The anatomy of a DQG certificate for BCl₂, (13e, 10o)

The model geometry is C2v, with these bond lengths in Å: each B–Cl 1.73. Angle: Cl1–B–Cl2 125°. H is the Coulomb Hamiltonian of 13 electrons in the 10 natural orbitals of a ²A₁ CASSCF/cc-pVTZ solution, with 13 inner orbitals (6 a₁, 1 a₂, 1 b₁, 5 b₂) kept full. This finite model is defined by its integrals in double precision, and its lower bounds say nothing about the continuum.

Orbitals (C2v labels; main atomic weights):
1 (b₂): nonbonding; Cl 3p 98%
2 (a₁): in-plane π(B–Cl); Cl 3p 89%, B 2p 9%
3 (a₂): nonbonding π; Cl 3p 100%
4 (b₁): π(B–Cl); Cl 3p 82%, B 2p 17%
5 (a₁): σ(B–Cl); Cl 3p 68%, B 2s 24%
6 (b₂): σ(B–Cl); Cl 3p 75%, B 2p 22%
7 (a₁): on B; B 2p 54%, B 2s 34%
8 (a₁): σ*(B–Cl); Cl 3p 27%, B 2s 25%, B 2p 22%, non-valence 19%
9 (b₁): π*(B–Cl); B 2p 68%, Cl 3p 16%, non-valence 16%
10 (b₂): σ*(B–Cl); B 2p 40%, Cl 3p 22%, non-valence 30%

The determinant Φ with occupations |2222221000⟩ and unpaired spins up lies at −943.7462 hartree. E is H's lowest doublet eigenvalue, in millihartree (mEh) from there, and −E will be called the correlation energy. Which spin and symmetry blocks of the D, Q and G conditions carry the lower bound, and which squares hold its slack?

Energy bounds are rounded outwards (lower ones down, upper ones up). The gaps and percentages that follow come from the printed numbers, except the channels' shares in Φ and Ψ, which are rounded to add up to 100%.

⟨H⟩ is linear in the one- and two-electron density matrices (the moments), so its minimum under conditions that every state obeys is a lower bound, here certified in interval arithmetic. The minimizing moments are called the optimum. With annihilators a, occupations n = a†a and their total N, ⟨B†B⟩ ≥ 0 for any linear combination B of monomials aa (D), a†a† (Q) or a†a (G). The moments are averaged over the doublet (Φ's and Ψ's below, too), and obey the sum rules ⟨S²⟩ = 3/4 and ⟨X(N − 13)⟩ = 0 for X = 1 or a†a. So the 13 electrons form 24 singlet and 54 triplet pairs, and the 7 holes 15/2 and 27/2. The singlet operators are P(p,q) = (a_p↑a_q↓ + a_q↑a_p↓)/√2, P(p,p) = a_p↑a_p↓ and C(p,q) = (a†_p↑a_q↑ + a†_p↓a_q↓)/√2, and the triplets are represented by R(p,q) = a_p↑a_q↑ and M(p,q) = a†_p↑a_q↓. Each condition thus splits into a singlet and a triplet channel, which are matrices with a row for each operator.

Full CI (3,498 ²A₁ functions) gives a state Ψ with the leading weights |2222221000⟩ 0.961, |2222111101⟩ 0.0050, |2221211011⟩ 0.0037, |2221121110⟩ 0.0035, |2212211110⟩ 0.0034, |2222021200⟩ 0.0024 and occupations 1.997, 1.996, 1.989, 1.986, 1.979, 1.977, 1.003, 0.027, 0.026, 0.021. Ψ proves E ≤ −56.28 and is numerically exact, so a lower bound's gap to that is its own slack. DQG gives E ≥ −68.06 in 0.4 s, a gap of 11.78 mEh, or 21% of the correlation energy.

The multipliers found write H − L = Σ w B†B, with L the bound and w ≥ 0 in mEh, up to the sum rules and the spin average. So in Φ the squares add up to −L = 68.06 mEh. These are the largest, with the leading terms of each normalized B (all such details are uncertified).
block | terms of B that annihilate Φ | its other terms | w | ⟨B†B⟩ in Φ | product
G singlet A₁ | 0.57 C(6,10) − 0.57 C(5,8) − 0.39 C(4,9) + … | −0.22 C(7,7) − 0.10 C(9,4) + 0.10 C(10,6) − 0.09 C(8,5) − 0.06 C(7,2) + … | 917 | 0.032 | 29.3
G singlet B₂ | 0.39 C(6,8) − 0.34 C(5,6) + 0.33 C(8,10) + … | −0.06 C(9,3) + 0.05 C(8,6) − 0.03 C(7,1) − 0.03 C(10,5) − 0.02 C(10,7) + … | 1246 | 0.0082 | 10.2
Q singlet A₁ | 0.49 P†(3,3) + 0.43 P†(4,4) + 0.39 P†(1,1) + … | 0.07 P†(9,9) + 0.07 P†(8,8) + 0.06 P†(10,10) | 350 | 0.013 | 4.55
D singlet A₁ | 0.61 P(9,9) + 0.59 P(10,10) + 0.47 P(8,8) + … | 0.10 P(5,5) + 0.06 P(6,6) + 0.05 P(4,4) + 0.04 P(3,3) − 0.04 P(5,7) + … | 160 | 0.019 | 3.04
That is 69% of the sum.

In Ψ they add up to the gap, and the bound would be exact if every B annihilated Ψ. These are the largest there.
block | terms of B that annihilate Φ | its other terms | w | ⟨B†B⟩ in Ψ | product
G singlet B₂ | 0.39 C(6,8) − 0.34 C(5,6) + 0.33 C(8,10) + … | −0.06 C(9,3) + 0.05 C(8,6) − 0.03 C(7,1) − 0.03 C(10,5) − 0.02 C(10,7) + … | 1246 | 0.00089 | 1.11
G triplet A₁ | 0.43 M(6,10) + 0.42 M(10,10) + 0.42 M(5,5) + … | 0.04 M(8,5) − 0.04 M(10,6) + 0.03 M(8,7) + 0.02 M(7,7) + 0.02 M(9,4) + … | 565 | 0.00091 | 0.514
G singlet A₁ | 0.57 C(6,10) − 0.57 C(5,8) − 0.39 C(4,9) + … | −0.22 C(7,7) − 0.10 C(9,4) + 0.10 C(10,6) − 0.09 C(8,5) − 0.06 C(7,2) + … | 917 | 0.00056 | 0.514
G singlet B₂ | 0.62 C(5,10) − 0.41 C(6,8) + 0.29 C(3,9) + … | 0.06 C(9,3) + 0.05 C(10,5) − 0.04 C(8,6) + 0.04 C(7,6) + 0.03 C(7,1) + … | 313 | 0.0016 | 0.501
That is 22% of the sum.

Each channel's share of those two sums, over all its squares before rounding, and the bound without it:
channel | rows | in Φ | in Ψ | E ≥ without it | factor on the gap
D singlet | 55 | 6% | 7% | −71.03 | ×1.25
D triplet | 45 | < 1% | < 1% | −68.06 | ×1.00
Q singlet | 55 | 14% | 19% | −80.5 | ×2.06
Q triplet | 45 | 2% | 10% | −71.34 | ×1.28
G singlet | 100 | 69% | 43% | −275 | ×18.6
G triplet | 100 | 9% | 21% | −72.86 | ×1.41

Without the G singlet, the optimum violates G, for example on orbitals 5, 6 [σ(B–Cl)] and 8, 10 [σ*(B–Cl)]. Take B₁ = a†₁₀↑a₆↑, B₂ = a†₅↑a₈↑ and B₃ = a†₅↓a₈↓.
rounded mean of | Ψ | optimum
B₁†B₁ = n₆↑(1−n₁₀↑) = n₆↑ − n₆↑n₁₀↑ | 0.984 | 0.914
B₂†B₂ = (1−n₅↑)n₈↑ = n₈↑ − n₅↑n₈↑ | 0.007 | 0.033
B₃†B₃ = (1−n₅↓)n₈↓ = n₈↓ − n₅↓n₈↓ | 0.007 | 0.033
B₁†B₂ = a†₆↑a₁₀↑a†₅↑a₈↑ = a†₅↑a†₆↑a₁₀↑a₈↑ | 0.012 | 0.208
B₁†B₃ = a†₆↑a₁₀↑a†₅↓a₈↓ = a†₅↓a†₆↑a₁₀↑a₈↓ | 0.040 | 0.194
B₂†B₃ = a†₈↑a₅↑a†₅↓a₈↓ = −a†₅↓a†₈↑a₈↓a₅↑ | 0.003 | −0.002
For B = B₁ − 2B₂ − 2B₃, the last column gives ⟨B†B⟩ = 0.914 + 4×0.033 + 4×0.033 − 4×0.208 − 4×0.194 − 8×0.002 = −0.446, against 0.856 in Ψ.

Without the Q singlet, the optimum violates Q, for example on orbitals 5 [σ(B–Cl)] and 7 [on B]. Take B₁ = a†₅↑a†₅↓ and B₂ = a†₇↑a†₇↓.
rounded mean of | Ψ | optimum
B₁†B₁ = (1−n₅↑)(1−n₅↓) = 1 − n₅↑ − n₅↓ + n₅↑n₅↓ | 0.004 | 0.009
B₂†B₂ = (1−n₇↑)(1−n₇↓) = 1 − n₇↑ − n₇↓ + n₇↑n₇↓ | 0.002 | −0.011
B₁†B₂ = a₅↓a₅↑a†₇↑a†₇↓ = a†₇↑a†₇↓a₅↓a₅↑ | 0.000 | −0.048
The last column's −0.011 for B₂ is already impossible, and the cross term makes it worse. For B = B₁ + B₂, ⟨B†B⟩ = 0.009 − 0.011 − 2×0.048 = −0.098, against 0.006 in Ψ.

Without the G triplet, the optimum violates G, for example on orbital 5 [σ(B–Cl)]. For B = a†₅↑a₅↓, B†B = (1−n₅↑)n₅↓ = n₅↓ − n₅↑n₅↓ has the mean 0.006 in Ψ, but −0.004 in that optimum.

Without the Q triplet, the optimum violates Q, for example on orbitals 2 [in-plane π(B–Cl)] and 3 [nonbonding π]. For B = a†₂↑a†₃↑, B†B = (1−n₂↑)(1−n₃↑) = 1 − n₂↑ − n₃↑ + n₂↑n₃↑ has the rounded mean 0.0000 in Ψ, but −0.0013 in that optimum.

Without the D singlet, the optimum violates D, for example on orbitals 7 [on B] and 10 [σ*(B–Cl)]. Take B₁ = a₁₀↓a₁₀↑ and B₂ = a₇↓a₇↑.
rounded mean of | Ψ | optimum
B₁†B₁ = n₁₀↑n₁₀↓ | 0.003 | 0.009
B₂†B₂ = n₇↑n₇↓ | 0.005 | 0.008
B₁†B₂ = a†₁₀↑a†₁₀↓a₇↓a₇↑ | 0.000 | −0.041
In the last column the cross term's size exceeds the Cauchy–Schwarz limit √(0.009×0.008) = 0.008. For B = B₁ + B₂, ⟨B†B⟩ = 0.009 + 0.008 − 2×0.041 = −0.065, against 0.008 in Ψ.

Dropping a single symmetry block of G gives these lower bounds, and factors on the gap.
symmetry | rows | singlet | triplet
A₁ | 30 | −243.7 (×15.9) | −71.71 (×1.31)
A₂ | 20 | −69.18 (×1.10) | −68.40 (×1.03)
B₁ | 22 | −70.50 (×1.21) | −68.82 (×1.06)
B₂ | 28 | −155.1 (×8.39) | −70.00 (×1.16)